Bose–Hubbard model on the body-centred tetragonal lattice at filling 2

Each site of the infinite body-centred tetragonal lattice (square layers, each site above the centre of a square) holds any number of bosons, n = b†b. A site has 4 in-plane bonds and 8 interlayer bonds.
H = −Σ_in-plane K_ij − 3 Σ_interlayer K_ij + Σ u_i, with K_ij = b_i†b_j + h.c. and u = 100n(n − 1).
Bound e, the lowest energy per site at mean density ⟨n⟩ = 2.

Bounds and percentage ranges are rounded outwards (lower ends down, upper ends up). Gaps and other percentages come from the printed numbers.

Anderson's bound writes H as a sum of overlapping cluster Hamiltonians h, each at least its lowest level. A chemical potential handles the density: replacing u by v = u − 230n shifts e by −460. Each h conserves N = Σ n, so small N can be diagonalized (levels at or near the minimum are rounded down, to certified floors). For the tail of large N, h is bounded by a sum of one-site floors, since ±K_ij ≤ n_i + n_j.
An in-plane bond has h = −K₁₂ + (1/28)(v₁ + v₂). On |2, 2⟩, |3, 1⟩, |4, 0⟩ (symmetrized) it is [−130/7, −2√3, 0; −2√3, −80/7, −2; 0, −2, 10]. For N = 0…4 the lowest levels are 0, −9.214, −16.95, −19.682, −19.9945. For whole n the floor is (25/7)n² − (179/14)n ≥ 5n − 149/7 on each end, so h ≥ 5N − 298/7, which is at least −17.5715 from N = 5 on.
An interlayer bond has 3 times the h of an in-plane bond.
So e ≥ 460 + 2 × (−19.9945) + 4 × (−59.9835) ≥ 180.077.

Trial states bound e from above. The best Gutzwiller product of one-site states that was found has probabilities P(0), P(1), … ≈ <0.001, 0.080, 0.840, 0.079, 0.001, <0.001, … with |⟨b⟩| = 0.83. From its unrounded amplitudes, on-site energy 216.3462 and hopping −19.4631 give e ≤ 196.884. Products of clusters of 2 sites, holding 1/8 of the interlayer bonds, give 196.771. Those of 3 sites, holding 1/6 of the in-plane bonds and 1/6 of the interlayer bonds, give 196.720. Those of 4 sites, holding 1/4 of the in-plane bonds and 1/4 of the interlayer bonds, give 196.630.

In the table, a cluster's bonds first have equal weights within a class, each with its share of its ends. Then each u, n and bond gets its own weight. The chemical potential is optimized for every entry. Sectors up to the listed N are certified one by one, on symmetric states, which hold the lowest level by Perron–Frobenius. A 4-clique is four mutually bonded sites. Gaps from the reweighted bounds to 196.630 are relative to T = 19.4, the size of the hopping energy in the cluster product.
clusters | sites | N ≤ | states in the largest sector | e ≥ (equal) | e ≥ (reweighted) | gap | seconds
bonds | 2, 2 | 24 | 13 | 180.077 | 180.077 | 85% | 0.4
triangles | 3 | 9 | 30 | 185.454 | 185.718 | 56% | 0.2
4-cliques | 4 | 12 | 72 | 188.020 | 188.020 | 44% | 0.1

At the optimum the 4-site cluster has N = 8, and P(n) ≈ <0.001, 0.067, 0.866, 0.066, 0.001, <0.001, …, against <0.001, 0.079, 0.843, 0.077, 0.001, <0.001, … in the cluster product. Thus 188.020 ≤ e ≤ 196.630, and the Gutzwiller bound is too high by 1.3% to 46% of T.

With the hopping scaled by s, using reweighted 4-cliques:
s | e ≥ | Gutzwiller e ≤ | its largest |⟨b⟩|
1/4 | 199.385 | 200.000 | 0
1/2 | 197.340 | 200.000 | 0
3/4 | 193.583 | 199.958 | 0.33
5/4 | 180.840 | 190.886 | 0.99
3/2 | 172.394 | 183.297 | 1.08
2 | 152.966 | 165.406 | 1.17
As e is concave in s, the true hopping energy at s = 1 is at least (152.966 − 196.63)/1 = −43.664 and at most (196.63 − 199.385)/0.75 < −3.673.